Building Bazley's bound for ¹Σ⁺, ³Σ⁺ and ³Π in LiHe₂H⁶⁺ (line, R = 1.25 bohr)

Two electrons move in the continuum around fixed nuclei: He(1), Li, H and He(2) lie on a line in that order, with spacing R, where R = 1.25. In atomic units Ĥ = h₁ + h₂ + 1/r₁₂, with h = −∇²/2 − 2/r_He(1) − 3/r_Li − 1/r_H − 2/r_He(2). Energies omit the nuclear repulsion, 2/1.25 + 3/1.25 + 6/1.25 + 2/2.5 + 6/2.5 + 4/3.75 ≈ 13.067. The point group is C∞v, of whose rotations about the z axis only multiples of 45° are used to sort the states. In each of the sectors ¹Σ⁺ (totally symmetric), ³Σ⁺ and ³Π (transforming like x), the levels are E₀ ≤ E₁ ≤ …, with each multiplet counted once. Which configurations carry the lower bound on E₀?

Bounds are rounded outwards (lower ones down, upper ones up). Gaps and percentages come from the printed numbers.

The states of h below −1.55 are counted by the eigenvalues above 1 of its Birman–Schwinger kernel. Expanding that in 2024 Sturmians, with a bound on the rest, shows that eigenvalue number 27 is at most 0.974, so there are only 26: 10×σ + 5×π + 2×δ + φ. Gaussian orbitals |i⟩ approximate those, and 2×π + 3×σ more, marked °, allow for correlation. Bounds on their residuals prove h ≥ Σ eᵢ|i⟩⟨i| − 1.55(1 − P), where P projects on all 33. These are the main ones used below, with their radius about the centre of charge, their mean inverse distance from each kind of centre (which shows where they sit) and their e:

orbital | √⟨r²⟩ | ⟨1/r_He(1)⟩ | ⟨1/r_Li⟩ | ⟨1/r_H⟩ | ⟨1/r_He(2)⟩ | e
1σ | 0.774 | 0.85 | 2.96 | 0.79 | 0.40 | −7.734
2σ | 1.63 | 1.74 | 0.92 | 0.71 | 0.45 | −5.160
3σ | 1.80 | 0.67 | 0.68 | 1.03 | 1.40 | −4.779
4σ | 1.72 | 0.49 | 0.86 | 1.10 | 1.24 | −3.814
1π | 1.4 | 0.66 | 0.95 | 0.65 | 0.39 | −3.714
5σ | 1.9 | 0.68 | 0.73 | 0.64 | 0.38 | −2.930
2π | 2.0 | 0.52 | 0.57 | 0.66 | 0.55 | −2.828
6σ | 2.7 | 0.72 | 0.60 | 0.42 | 0.36 | −2.388
3π | 2.5 | 0.52 | 0.56 | 0.48 | 0.44 | −2.269
4π | 2.7 | 0.41 | 0.46 | 0.43 | 0.40 | −1.997
8σ | 2.9 | 0.41 | 0.59 | 0.55 | 0.57 | −1.976
6π° | 2.1 | 0.64 | 1.04 | 0.67 | 0.40 | −1.221
7π° | 2.2 | 0.76 | 1.09 | 0.54 | 0.35 | −0.889
12σ° | 1.9 | 0.83 | 2.48 | 0.75 | 0.52 | −0.743

Without repulsion a configuration has its bare energy, the sum of its e. A state with an electron outside P is only known to lie above −7.734 − 1.55 = −9.284, a ceiling on every bound from these orbitals. Bazley's projection restores part of the repulsion: by Cauchy–Schwarz, 1/r₁₂ is at least the operator that is (Q r₁₂ Q)⁻¹ on a set Q of configurations and 0 elsewhere, so that replacement lowers every level. A bound is set either by an eigenvalue of the matrix inside Q or by something left outside. Q starts from the lowest configuration. Each later step adds the lowest one outside if that holds the bound down, and otherwise the one that gains most at that step. The first few give a certificate: with their bare energies D on a diagonal and a rounded matrix M ≥ Q r₁₂ Q, completing squares in D + M⁻¹ − x leaves as many negative ones as there are eigenvalues below x. That is done with the exact M⁻¹ and shown rounded, without terms under 0.0005, and rounding M and x can leave it a little below the table's row for the same configurations. The conclusions use each table's last row, and not these short certificates.

¹Σ⁺ has 13·14/2 (σ⊗σ) + 7·8/2 (π⊗π) + 2·3/2 (δ⊗δ) + 1·2/2 (φ⊗φ) = 123 configurations. From above, 256 correlated Gaussians give −13.7777, which leaves 1.6903 to recover from bare (1σ)².

added to Q | its bare energy | bound set by | E₀ ≥ | recovered
(1σ)² | −7.734 − 7.734 = −15.468 | Q's matrix | −14.124 | 79.5%
1σ 4σ | −7.734 − 3.814 = −11.548 | Q's matrix | −14.102 | 80.8%
1σ 3σ | −7.734 − 4.779 = −12.513 | Q's matrix | −14.070 | 82.7%
1σ 12σ° | −7.734 − 0.743 = −8.477 | Q's matrix | −14.050 | 83.9%
1σ 8σ | −7.734 − 1.976 = −9.710 | Q's matrix | −14.030 | 85.1%
1σ 5σ | −7.734 − 2.930 = −10.664 | Q's matrix | −14.017 | 85.8%
1σ 2σ | −7.734 − 5.160 = −12.894 | Q's matrix | −14.009 | 86.3%
all 123 |  | Q's matrix | −13.920 | 91.6%

For the first three, with x = −14.073:

rows of M | rows of M⁻¹, to four decimals | diagonal of D + M⁻¹ − x
0.745  −0.165  −0.171 | 1.4162  0.1674  0.1607 | 0.0212
−0.165  1.890  −0.515 | 0.1674  0.5879  0.1621 | 3.1129
−0.171  −0.515  2.044 | 0.1607  0.1621  0.5435 | 2.1035

The quadratic form is about 3.113(v₂ + 0.054v₁ + 0.052v₃)² + 2.095(v₃ + 0.073v₁)² + 0.0012v₁². Outside Q nothing is below 1σ 2σ at −12.894, so E₀ ≥ −14.073, against the table's −14.070.

³Σ⁺ has 13·12/2 (σ⊗σ) + 7·6/2 (π⊗π) + 2·1/2 (δ⊗δ) = 100 configurations. From above, 256 correlated Gaussians give −12.1640, which leaves 0.7300 to recover from bare 1σ 2σ.

added to Q | its bare energy | bound set by | E₀ ≥ | recovered
1σ 2σ | −7.734 − 5.160 = −12.894 | 1σ 3σ | −12.513 | 52.2%
1σ 3σ | −7.734 − 4.779 = −12.513 | Q's matrix | −12.234 | 90.4%
2σ 3σ | −5.160 − 4.779 = −9.939 | Q's matrix | −12.226 | 91.5%
1σ 4σ | −7.734 − 3.814 = −11.548 | Q's matrix | −12.219 | 92.5%
1σ 6σ | −7.734 − 2.388 = −10.122 | Q's matrix | −12.212 | 93.4%
2σ 4σ | −5.160 − 3.814 = −8.974 | Q's matrix | −12.207 | 94.1%
3σ 4σ | −4.779 − 3.814 = −8.593 | Q's matrix | −12.205 | 94.4%
all 100 |  | Q's matrix | −12.186 | 97.0%

For the first three, with x = −12.227:

rows of M | rows of M⁻¹, to four decimals | diagonal of D + M⁻¹ − x
1.484  −0.216  −0.230 | 0.6912  0.0675  0.0482 | 0.0242
−0.216  2.070  0.198 | 0.0675  0.4927  −0.0272 | 0.2067
−0.230  0.198  3.021 | 0.0482  −0.0272  0.3365 | 2.6245

The quadratic form is about 2.624(v₃ + 0.018v₁ − 0.010v₂)² + 0.206(v₂ + 0.329v₁)² + 0.0009v₁². Outside Q nothing is below 1σ 4σ at −11.548, so E₀ ≥ −12.227, against the table's −12.226.

³Π has 13·7 (σ⊗π) + 7·2 (π⊗δ) + 2·1 (δ⊗φ) = 107 configurations. From above, 256 correlated Gaussians give −10.6645, which leaves 0.7835 to recover from bare 1σ 1π.

added to Q | its bare energy | bound set by | E₀ ≥ | recovered
1σ 1π | −7.734 − 3.714 = −11.448 | Q's matrix | −10.753 | 88.7%
1σ 3π | −7.734 − 2.269 = −10.003 | Q's matrix | −10.740 | 90.4%
1σ 4π | −7.734 − 1.997 = −9.731 | Q's matrix | −10.734 | 91.1%
1σ 6π° | −7.734 − 1.221 = −8.955 | Q's matrix | −10.728 | 91.9%
1σ 7π° | −7.734 − 0.889 = −8.623 | Q's matrix | −10.722 | 92.7%
1π 5σ | −3.714 − 2.930 = −6.644 | Q's matrix | −10.718 | 93.2%
4σ 1π | −3.814 − 3.714 = −7.528 | Q's matrix | −10.715 | 93.6%
all 107 |  | Q's matrix | −10.688 | 97.0%

For the first three, with x = −10.735:

rows of M | rows of M⁻¹, to four decimals | diagonal of D + M⁻¹ − x
1.438  −0.309  −0.211 | 0.7235  0.0924  0.0564 | 0.0105
−0.309  2.408  0.020 | 0.0924  0.4271  0.0041 | 1.1591
−0.211  0.020  2.675 | 0.0564  0.0041  0.3782 | 1.3822

The quadratic form is about 1.382(v₃ + 0.041v₁ + 0.003v₂)² + 1.159(v₂ + 0.080v₁)² + 0.0009v₁². Outside Q nothing is below 1σ 2π at −10.562, so E₀ ≥ −10.735, against the table's −10.734.

Taking out of the full Q every configuration with an orbital of one symmetry lowers the bounds by:

orbitals | ¹Σ⁺ | ³Σ⁺ | ³Π
σ | 1.548 (to bare (1σ)²) | 0.708 (to bare 1σ 2σ) | 0.760 (to bare 1σ 1π)
π | 0.035 | 0.004 | 0.760 (to bare 1σ 1π)
δ | under 0.001 | under 0.001 | 0.003
φ | under 0.001 | unused | under 0.001

The full bounds took 26 s. In the vector that attains each (uncertified), the slack comes from the projected repulsion and from replacing h by e. Those two parts reach from the unrounded bound up to that vector's own true energy, and so need not add up to the gap to the Gaussians' upper bound. That gap is also given relative to the ionization energy (the ion's ground energy, from a separate trial function, less this level's upper bound: −7.728 + 13.777 = 6.049 for ¹Σ⁺, −7.728 + 12.164 = 4.436 for ³Σ⁺, −7.728 + 10.664 = 2.936 for ³Π).

sector | leading weights | true − projected repulsion | ⟨h₁ + h₂⟩ − bare | gap
¹Σ⁺ | (1σ)² 0.977, 1σ 3σ 0.0094, 1σ 4σ 0.0051 | 1.6102 − 1.4608 = 0.1494 | 0.0147 | 0.1423 (2.4%)
³Σ⁺ | 1σ 2σ 0.862, 1σ 3σ 0.126, 1σ 4σ 0.0083 | 0.6544 − 0.6401 = 0.0143 | 0.0096 | 0.0220 (0.50%)
³Π | 1σ 1π 0.976, 1σ 3π 0.010, 1σ 2π 0.0065 | 0.7395 − 0.7225 = 0.0170 | 0.0097 | 0.0235 (0.80%)